Where Temple's bound loses for ¹Σ⁺, ³Σ⁺ and ³Π in BeHe₂⁶⁺ (line, R = 1.5 bohr)

Two electrons move in the continuum around fixed nuclei: Be, He(1) and He(2) lie on a line in that order, with spacing R, where R = 1.5. In atomic units Ĥ = h₁ + h₂ + 1/r₁₂, with h = −∇²/2 − 4/r_Be − 2/r_He(1) − 2/r_He(2). Energies omit the nuclear repulsion, 4/1.5 + 8/1.5 + 8/3 ≈ 10.667. The point group is C∞v, of whose rotations about the z axis only multiples of 45° are used to sort the states. In each of the sectors ¹Σ⁺ (totally symmetric), ³Σ⁺ and ³Π (transforming like x), the levels are E₀ ≤ E₁ ≤ …, with each multiplet counted once. How is a trial function's residual spread over kinetic energy, and what does weighting it gain?

Bounds are rounded outwards (lower ones and ρ down, upper ones up), and gaps and percentages come from the printed numbers. Gaps, w and w·m are rounded up, and shares of ‖r‖² down.

Certified lower bounds on the levels of h include −10.028 (1σ), −5.966 (2σ), −4.609 (3σ), −3.953 (1π), −3.468 (4σ), −3.053 (2π) and −2.248 (3π). Their sums bound the levels of Ĥ, as the repulsion is positive. Bazley's projection, 1/r₁₂ ≥ (Q r₁₂ Q)⁻¹ with Q spanned by the pairs of 43 orbitals, restores part of it:

sector | some low configurations without repulsion | Bazley's E₀ ≥ | Bazley's E₁ ≥
¹Σ⁺ | (1σ)² −20.056, 1σ 2σ −15.994, 1σ 3σ −14.637 | −17.933 | −15.287
³Σ⁺ | 1σ 2σ −15.994, 1σ 3σ −14.637, 1σ 4σ −13.496 | −15.331 | −14.200
³Π | 1σ 1π −13.981, 1σ 2π −13.081, 1σ 3π −12.276 | −13.177 | −12.511

For a normalized ψ of K symmetrized correlated Gaussians, λ = ⟨Ĥ⟩ is an upper bound and r = (Ĥ − λ)ψ is the residual. If λ < ρ ≤ E₁, then (Ĥ − E₀)(Ĥ − ρ) ≥ 0, which gives Temple's E₀ ≥ λ − ‖r‖²/(ρ − λ). Even with half its kinetic energy, h is certified to stay above −21. So with T the electrons' kinetic energy and any s > 0, Ĥ + c ≥ (T + s)/2 for c = 42 + s/2. Dividing the product by Ĥ + c discounts the residual's short wavelengths, and gives the weighted bound E₀ ≥ λ − μ(ρ + c)/(ρ − λ) for a certified μ ≥ 2⟨r|(T + s)⁻¹|r⟩. Both norms are rounded up far enough to cover the rounding of λ.

Both norms come from m(t) = ⟨r|exp(−tT)|r⟩, in which kinetic energies above about 1/t are damped: ‖r‖² = m(0), and μ must be at least 2∫exp(−st)m(t)dt over t > 0. That integrand is convex, so trapezoids overestimate it, and any μ ≥ Σ w·m will do. The weight w is exp(−st) times the lengths of the intervals beside t, with 2/s for the unbounded one. Each sector's first table has m for several bases, and that sum for the largest, all rounded up. Its second compares some smaller bases' gaps with their error, estimated by the height δ of their λ above the best one.

¹Σ⁺ has ρ = −15.287, s = 10 and c = 47:

t | m, K = 8 | m, K = 32 | m, K = 128 | w | w·m
0 | 42.2 | 8.35 | 1.42 | 2.00×10⁻⁷ | 2.84×10⁻⁷
2×10⁻⁷ | not computed | not computed | 0.196 | 1.00×10⁻⁶ | 1.96×10⁻⁷
1×10⁻⁶ | not computed | not computed | 0.0430 | 4.80×10⁻⁶ | 2.07×10⁻⁷
5×10⁻⁶ | not computed | 1.80 | 0.0119 | 1.90×10⁻⁵ | 2.27×10⁻⁷
2×10⁻⁵ | not computed | 0.681 | 0.00432 | 9.50×10⁻⁵ | 4.11×10⁻⁷
0.0001 | 12.1 | 0.231 | 0.00122 | 0.000480 | 5.86×10⁻⁷
0.0005 | 3.89 | 0.0673 | 0.000302 | 0.00190 | 5.74×10⁻⁷
0.002 | 1.39 | 0.0192 | 8.71×10⁻⁵ | 0.00932 | 8.12×10⁻⁷
0.01 | 0.250 | 0.00366 | 1.76×10⁻⁵ | 0.0435 | 7.66×10⁻⁷
0.05 | 0.0428 | 0.000674 | 2.60×10⁻⁶ | 0.116 | 3.02×10⁻⁷
0.2 | 0.00869 | 0.000119 | 3.46×10⁻⁷ | 0.0474 | 1.65×10⁻⁸

The sum is at most 4.39×10⁻⁶. With μ = 4.39×10⁻⁶ and λ = −17.7021764 the gap is 4.39×10⁻⁶·31.713/2.4151764 ≤ 0.0000577, against Temple's 1.42/2.4151764 ≤ 0.588. So E₀ ∈ [−17.7022341, −17.7021764].

K | λ | δ | ‖r‖² | μ | Temple gap/δ | weighted gap/δ
1 | −16.281 | 1.42 | 134 | 2.50 | 95 | 56
2 | −17.346 | 0.356 | 119 | 0.718 | 162 | 31
4 | −17.610 | 0.0922 | 75.2 | 0.184 | 351 | 27
8 | −17.680 | 0.0222 | 42.2 | 0.0467 | 794 | 28

³Σ⁺ has ρ = −14.2, s = 10 and c = 47:

t | m, K = 16 | m, K = 64 | m, K = 256 | w | w·m
0 | 25.9 | 5.47 | 0.861 | 1.00×10⁻⁶ | 8.61×10⁻⁷
1×10⁻⁶ | not computed | not computed | 0.0332 | 5.00×10⁻⁶ | 1.66×10⁻⁷
5×10⁻⁶ | not computed | 1.27 | 0.0102 | 1.90×10⁻⁵ | 1.94×10⁻⁷
2×10⁻⁵ | not computed | 0.468 | 0.00419 | 9.50×10⁻⁵ | 3.99×10⁻⁷
0.0001 | 7.44 | 0.159 | 0.00157 | 0.000480 | 7.54×10⁻⁷
0.0005 | 2.70 | 0.0469 | 0.000547 | 0.00190 | 1.04×10⁻⁶
0.002 | 1.04 | 0.0142 | 0.000184 | 0.00932 | 1.72×10⁻⁶
0.01 | 0.243 | 0.00342 | 3.69×10⁻⁵ | 0.0435 | 1.61×10⁻⁶
0.05 | 0.0367 | 0.000649 | 4.42×10⁻⁶ | 0.116 | 5.13×10⁻⁷
0.2 | 0.00560 | 9.48×10⁻⁵ | 4.42×10⁻⁷ | 0.0474 | 2.10×10⁻⁸

The sum is at most 7.28×10⁻⁶. With μ = 7.28×10⁻⁶ and λ = −15.300636 the gap is 7.28×10⁻⁶·32.8/1.100636 ≤ 0.000217, against Temple's 0.861/1.100636 ≤ 0.783. So E₀ ∈ [−15.300853, −15.300636].

K | λ | δ | ‖r‖² | μ | Temple gap/δ | weighted gap/δ
2 | −14.731 | 0.570 | 79.5 | 0.760 | 263 | 82
4 | −15.105 | 0.196 | 57.3 | 0.249 | 323 | 46
8 | −15.226 | 0.0746 | 41.6 | 0.103 | 544 | 44
16 | −15.282 | 0.0186 | 25.9 | 0.0361 | 1287 | 59

³Π has ρ = −12.511, s = 10 and c = 47 (its Gaussians also reach ³Φ, which Bazley's bound puts above −11.508):

t | m, K = 16 | m, K = 64 | m, K = 256 | w | w·m
0 | 18.1 | 3.92 | 1.20 | 1.00×10⁻⁶ | 1.20×10⁻⁶
1×10⁻⁶ | not computed | not computed | 0.0912 | 5.00×10⁻⁶ | 4.56×10⁻⁷
5×10⁻⁶ | not computed | 0.656 | 0.0305 | 1.90×10⁻⁵ | 5.80×10⁻⁷
2×10⁻⁵ | not computed | 0.276 | 0.0109 | 9.50×10⁻⁵ | 1.04×10⁻⁶
0.0001 | 2.91 | 0.0917 | 0.00374 | 0.000480 | 1.80×10⁻⁶
0.0005 | 0.786 | 0.0294 | 0.00154 | 0.00190 | 2.93×10⁻⁶
0.002 | 0.310 | 0.0108 | 0.000608 | 0.00932 | 5.67×10⁻⁶
0.01 | 0.110 | 0.00282 | 0.000165 | 0.0435 | 7.18×10⁻⁶
0.05 | 0.0289 | 0.000482 | 3.23×10⁻⁵ | 0.116 | 3.75×10⁻⁶
0.2 | 0.00462 | 6.44×10⁻⁵ | 4.71×10⁻⁶ | 0.0474 | 2.24×10⁻⁷

The sum is at most 2.49×10⁻⁵. With μ = 2.49×10⁻⁵ and λ = −13.15306 the gap is 2.49×10⁻⁵·34.489/0.64206 ≤ 0.00134, against Temple's 1.20/0.64206 ≤ 1.87. So E₀ ∈ [−13.15440, −13.15306].

K | λ | δ | ‖r‖² | μ | Temple gap/δ | weighted gap/δ
2 | −12.770 | 0.383 | 72.6 | 0.549 | 732 | 191
4 | −13.010 | 0.143 | 52.3 | 0.179 | 733 | 87
8 | −13.108 | 0.0451 | 32.7 | 0.0596 | 1214 | 76
16 | −13.143 | 0.0101 | 18.1 | 0.0160 | 2836 | 86

At most 2.72 m(t) of ‖r‖² can lie at kinetic energies T < 1/t, so the rest lies higher. That share is shown for the largest basis, using a lower bound on its ‖r‖². The table also gives the factors by which the error and the two norms fall as K grows, and the enclosure's width relative to the ionization energy (the ion's ground energy, from a separate trial function, less this level's upper bound: −10.013 + 17.702 = 7.689 for ¹Σ⁺, −10.013 + 15.300 = 5.287 for ³Σ⁺, −10.013 + 13.153 = 3.140 for ³Π).

sector | share of ‖r‖² | K | δ falls by | μ by | ‖r‖² by | width | seconds for the largest basis
¹Σ⁺ | 1 − 2.72·0.0430/1.41 ≥ 91% at T > 1000000 | 2 → 8 | 16 | 15 | 2.8 | 0.00075% | 5.5
³Σ⁺ | 1 − 2.72·0.0332/0.860 ≥ 89% at T > 1000000 | 4 → 16 | 11 | 6.9 | 2.2 | 0.0041% | 19
³Π | 1 − 2.72·0.0912/1.18 ≥ 78% at T > 1000000 | 4 → 16 | 14 | 11 | 2.9 | 0.043% | 40